The occupation of 15σ in CuBr from energy bounds alone

CuBr has a bond of 2.23 Å, with z pointing from Cu to Br. Ĥ is the Coulomb Hamiltonian of 6 electrons (58 more are frozen) in 8 orbitals: 14σ² 7π⁴ of Hartree–Fock (RHF) in def2-TZVP, and the span of their 5 most occupied MP2 natural virtuals. Its rounded integrals define a finite-basis problem, not the continuum one. Energies are in mEh, with totals counted from E(RHF) = −4211.408 Eh. The Fock levels are 14σ −387 (81% on Br), 7π −359 (98% on Br), 15σ 504, 8π 549 and 3δ 649. Percentages are uncertified weights of orbitals on atoms and, below, of vectors in excitations i → a of the RHF determinant (only the largest are listed).

ψ is the lowest of 318 ¹A₁ states (in C₂v), and A is the occupation of 15σ, the number of electrons in that orbital. Operators are projected on these states. Enclose ⟨A⟩ in ψ from the concavity of the lowest energy of Ĥ + λA, using a sharp floor under the second level and these trial states, found anew at each λ in fixed orbitals: configuration interaction truncated by excitation rank. Bounds are rounded outwards. Widths are taken from the printed bounds; other table entries, intermediate steps and diagnostics use unrounded values.

As exceptions, the worked example's bounds on ⟨A⟩, its δ, each λ* and ratios quoted in the text come from the printed numbers. The Ritz bound U is rounded up, and Temple's L down.

The RHF value is 0. A's spectrum lies between A₋ = 0 and A₊ = 2. With ψ as a trial state, the lowest ¹A₁ level of Ĥ + λA obeys E₀(λ) ≤ E₀(0) + λ⟨A⟩. So ⟨A⟩ is enclosed by a Ritz bound U ≥ E₀(0) and Temple's L = E − σ²/(β − E) ≤ E₀(±λ), where E and σ are a trial state's mean energy and spread. β is the second level (at λ = 0, 62% 14σ → 15σ) rounded down, and is proved by an untimed Cholesky factorization after lifting the lowest state. λ is in mEh.

CISD (41 functions) has U = −75.3. At λ = 2000, L = −62.06 − 69.503²/(537 + 62.06) ≈ −70.2, so ⟨A⟩ ≥ (−70.2 + 75.3)/2000 ≈ 0.00. At λ = −200, L = −79.76 − 87.771²/(363 + 79.76) ≈ −97.2, so ⟨A⟩ ≤ (−75.3 + 97.2)/200 ≈ 0.11.
λ | E | σ | β | L | ⟨A⟩
−1000 | −912.3 | 151 | −905 | −4047.2 | ≤ 3.98
−500 | −96.3 | 112 | 67 | −172.6 | ≤ 0.20
−200 | −79.8 | 87.8 | 363 | −97.2 | ≤ 0.11
−100 | −77.3 | 84.9 | 450 | −91.0 | ≤ 0.16
−50 | −76.3 | 83.7 | 489 | −88.7 | ≤ 0.27
0 | −75.4 | 82.7 | 524 | −86.8 | –
500 | −69.2 | 76.1 | 531 | −78.9 | ≥ −0.01
1000 | −65.8 | 72.8 | 534 | −74.7 | ≥ 0.00
2000 | −62.1 | 69.5 | 537 | −70.2 | ≥ 0.00
5000 | −57.9 | 66.2 | 539 | −65.3 | ≥ 0.00

Summed over excited states, the uncertified curvature −E₀″(0) is χ = 2×0.0456²/1155 (39% 14σ² → 15σ²) + 2×0.0469²/1274 (41% 7π² → 8π²) + 2×0.0848²/1353 (50% 7π² → 8π²) + 2×0.0964²/1587 (42% 14σ 7π → 15σ 8π) + … ≈ 3.78×10⁻⁵. If the uncertainty δ = U − L(0) = 11.5 and χ stayed constant, ±λ would give a width of 2δ/λ + χλ, which is least, 0.059, at λ* = √(23.0/(3.78×10⁻⁵)) ≈ 780. At the two best λ, though, E − L is 8.1 and 17. Of the actual 0.11, rounding aside, about 72% comes from the errors of L, 16% from curvature and the rest from the error of U. Upper bounds E cannot replace L: doing so at λ = ±50 would claim [0.01695, 0.01860], and miss the true 0.01955.

For each trial space, trying round λ in a range set by λ*, the excitation gap and A's spread, and with the width in units of 0.0195, the distance from RHF's 0 to the uncertified true 0.0195:
trial | dimension | ms each | δ | λ* | best λ tried | lower | upper | width
RHF | 1 | <0.1 | 250 | 3600 | 5000, −200 | A₋ | 1.9 | 97
CISD | 41 | 0.3 | 12 | 780 | 2000, −200 | 0.00 | 0.11 | 5.6
CISDT | 124 | 0.6 | 11 | 760 | 2000, −200 | 0.00 | 0.11 | 5.6
CISDTQ | 244 | 3 | 0.095 | 71 | 100, −50 | 0.0169 | 0.0227 | 0.30
CISDTQ5 | 301 | 3 | 0.086 | 67 | 100, −50 | 0.0170 | 0.0225 | 0.28

From CISD to CISDTQ5, δ shrinks 140-fold and the width 20-fold. The largest changes of occupation from RHF are 14σ −0.029, 7π −0.064, 15σ +0.020, 8π +0.037 and 3δ +0.035 (uncertified).

Varying Cu–Br, with new orbitals but λ kept near its best value above, CISDTQ5 gives:
Cu–Br | RHF value | β − U | δ | λ | lower | upper
2.00 Å | 0 | 586 | 0.069 | 100, −50 | 0.0149 | 0.0193
2.23 Å | 0 | 602 | 0.086 | 100, −50 | 0.0170 | 0.0225
2.50 Å | 0 | 562 | 0.11 | ±50 | 0.0191 | 0.0260
2.70 Å | 0 | 527 | 0.11 | ±50 | 0.0203 | 0.0281